Delsarte–Yudin and Cohn–Woo three-point bounds for 48 particles on the sphere S⁶ with the Gaussian core exp(−3r²)

N = 48 classical particles lie on the unit sphere in ℝ⁷, and r is the chord between two. The energy E sums exp(−3r²) over all 1128 pairs, and E₀ is its minimum.

Bounds are rounded outwards (lower ones down, upper ones up). The percentages that pairs and triples leave or close come from the printed bounds.

With t = x·y = 1 − r²/2, a pair has f(t) = exp(6t − 6). The zonal polynomials of S⁶ are P₁ = t, P₂ = (7t² − 1)/6, P₃ = (3t³ − t)/2, P₄ = (33t⁴ − 18t² + 1)/16, P₅ = (143t⁵ − 110t³ + 15t)/48, … By the addition theorem, each structure factor S_k = 1 + (1/24) Σ_pairs P_k(t) is a sum of squares. For h = Σ c_k P_k,
E = 1152 c₀ − 24 h(1) + Σ_pairs (f − h) + 24 Σ_(k≥1) c_k S_k,
so E₀ ≥ 1152 c₀ − 24 h(1) if h ≤ f and c₁, c₂, … ≥ 0.

Where should h touch f? The uniform moments are ⟨t^j⟩ = 0, 1/7, 0, 1/21, 0, … If S₁ to S_m vanished, a particle's 47 partners would have Σ t^j = 48⟨t^j⟩ − 1 = −1, 41/7, −1, 9/7, −1, … up to j = m. Rule m, the Gauss or Radau quadrature for these sums, puts w partners at each root t of a polynomial. As f's derivatives are nonnegative, its Hermite interpolant there is an h ≤ f. Each has c_k ≥ 0, and proves E₀ ≥ 24 Σ w f. The last column is the rule's own 1 + Σ w P_(m+1)(t), which no real configuration can make negative. All entries are calculated from the unrounded t and w.
m | polynomial | t (w) | f(t) | lower bound | S_(m+1)
1 | 47t + 1 | −0.021 (47) | 0.002182 | 2.46 | −6.8
2 | (t + 1)(161t − 17) | −1 (5.39), 0.106 (41.61) | 6.144×10⁻⁶, 0.004671 | 4.66 | −6.5
3 | 140t² + 21t − 17 | −0.431 (19.96), 0.281 (27.04) | 0.0001862, 0.01342 | 8.796 | −0.88
4 | (t + 1)(153t² + 8t − 17) | −1 (0.7), −0.361 (21.8), 0.308 (24.51) | 6.144×10⁻⁶, 0.0002850, 0.01575 | 9.415 | 0.71
At m = 5, 39t³ + 63t² + t − 7 has a root outside (−1, 1). Rule 4 has S₆ = 3.2, S₇ = −0.017, S₈ = 0.82, S₉ = 0.47, S₁₀ = 2.0. Imposing S_k ≥ 0 up to k = 18 gives 9.416.

For an explicit h of degree 4, round the nodes to −1, −0.4, −0.4, 0.3, 0.3 (doubled where h is tangent). Calculated unrounded and shown to 6 decimals, f's divided differences are
order 0: 0.000006, 0.000225, 0.000225, 0.014996, 0.014996
order 1: 0.000365, 0.001349, 0.021101, 0.089973
order 2: 0.001641, 0.028217, 0.098389
order 3: 0.020443, 0.100246
order 4: 0.061387
h = 0.000006 + 0.000365(t + 1) + 0.001641(t + 1)(t + 0.4) + 0.020443(t + 1)(t + 0.4)² + 0.061387(t + 1)(t + 0.4)²(t − 0.3)
= 0.001351 + 0.01443t + 0.064221t² + 0.112524t³ + 0.061387t⁴
= 0.013449 + 0.051938 P₁ + 0.083747 P₂ + 0.075016 P₃ + 0.029763 P₄.
Here f − h = (t + 1)(t + 0.4)²(t − 0.3)² f⁽⁵⁾(ξ)/120 ≥ 0, h(1) = 0.253913 and E₀ ≥ 9.39.

Could real particles follow rule 4? Call its shells A, B, C. The polynomials ℓ_a = Σ ℓ_ak P_k that are 1 on shell a and 0 on the others are 0.0379 + 0.0625 P₁ + 1.0246 P₂, 0.3867 − 1.6177 P₁ − 2.0043 P₂, 0.5754 + 1.5552 P₁ + 0.9798 P₂. Sums of their products would be uniform averages, so a pair in shell c, at t, would carry 48 Σ ℓ_ak ℓ_bk P_k(t)/n_k − ℓ_a(1)δ_bc − ℓ_b(1)δ_ac triangles with the other sides a and b, where n_k = 1, 7, 27 counts harmonics. The table uses the unrounded t and ℓ, and takes each triangle on one of its sides.
ab on c | Gram determinant | count
AA on A | −4 | −0.342
AB on A | −1.851 | 0.982
AC on A | −0.479 | −0.944
BB on A | −0.52 | −3.626
BC on A | −0.003 | 24.439
CC on A | −0.38 | 1.013
BB on B | 0.516 | 7.071
BC on B | 0.725 | 13.84
CC on B | 0.612 | 9.887
CC on C | 0.774 | 14.687
The count is negative for AA on A, AC on A and BB on A. The count is positive, although a negative determinant forbids the triangle, for AB on A, BC on A and CC on A.

For three distinct particles x, y, z let u = x·y, v = x·z, p = y·z − uv and q = (1 − u²)(1 − v²). The zonal polynomials of the azimuths about x become Q₀ = 1, Q₁ = p, Q₂ = (6p² − q)/5, Q₃ = (8p³ − 3pq)/5, Q₄ = (80p⁴ − 48p²q + 3q²)/35, Q₅ = (24p⁵ − 20p³q + 3pq²)/7, … Averaged over triples, M_k[i, j] = 46⟨u^i v^j Q_k⟩ + ⟨u^(i+j) (1 − u²)^k⟩ is positive semidefinite, by the same addition theorem, and the Gram determinant requires q ≥ p². A semidefinite program adds this up to total degree D, and interval arithmetic verifies its bound.
D | moments | nearest shells t (w) with w > 0.06, uncertified | lower bound | seconds
8 | 40 | −1 (0.7), −0.84 (0.1), −0.36 (21.8), 0.31 (24.5) | 9.454 | 0.7
10 | 66 | −1 (0.5), −0.83 (0.5), −0.36 (20.9), −0.13 (1.1), 0.31 (24) | 9.509 | 0.96
12 | 101 | …, −0.86 (0.1), −0.57 (2.6), −0.32 (19.7), 0.14 (1.1), 0.32 (23) | 9.545 | 4.9
14 | 146 | …, −0.6 (1.7), −0.34 (19.5), −0.11 (1.1), 0.16 (1.6), 0.32 (22.4) | 9.570 | 3.8
16 | 203 | −1 (0.6), −0.36 (21.9), 0.3 (24.5) | 9.574 | 13
At D = 16 the partners aren't all resolved into sharp shells. Each t is a group's mean, and the rms spread about the means is 0.08.

The best of 1000 numerical descents has, numerically, 5 kinds of site (15 + 15 + 10 + 5 + 3), with t from −0.99 to 0.428. Its verified energy gives 9.574 ≤ E₀ ≤ 9.709. Pairs alone leave 3.0% of the upper bound. Triples close 13.0% of that at D = 8, 31.7% at D = 10, 44.0% at D = 12, 52.6% at D = 14 and 53.9% at D = 16, leaving 1.4%.

At D = 12 the gain over pairs (uncertified) falls to 34% without M₁, 56% without M₂ and 30% without M₃. It stays above 95% without any one of q ≥ p², M₀, M₄ and M₅. These tests don't cover the other constraints. At D = 16, S₁ to S₈ are 0.00012, 0.0015, 0, 0.063, 0.80, 2.9, 0.30, 0.78 in the relaxed optimum (where 0 means under 10⁻⁴) and 0.00048, 0.0042, 0.0060, 0.13, 0.75, 2.8, 0.33, 0.81 in the trial. On the trial, the certificate's slack comes from M₃ (39%), penalized triangles (33%), M₂ (11%), M₁ (10%), M₄ (6%) and smaller terms (1%).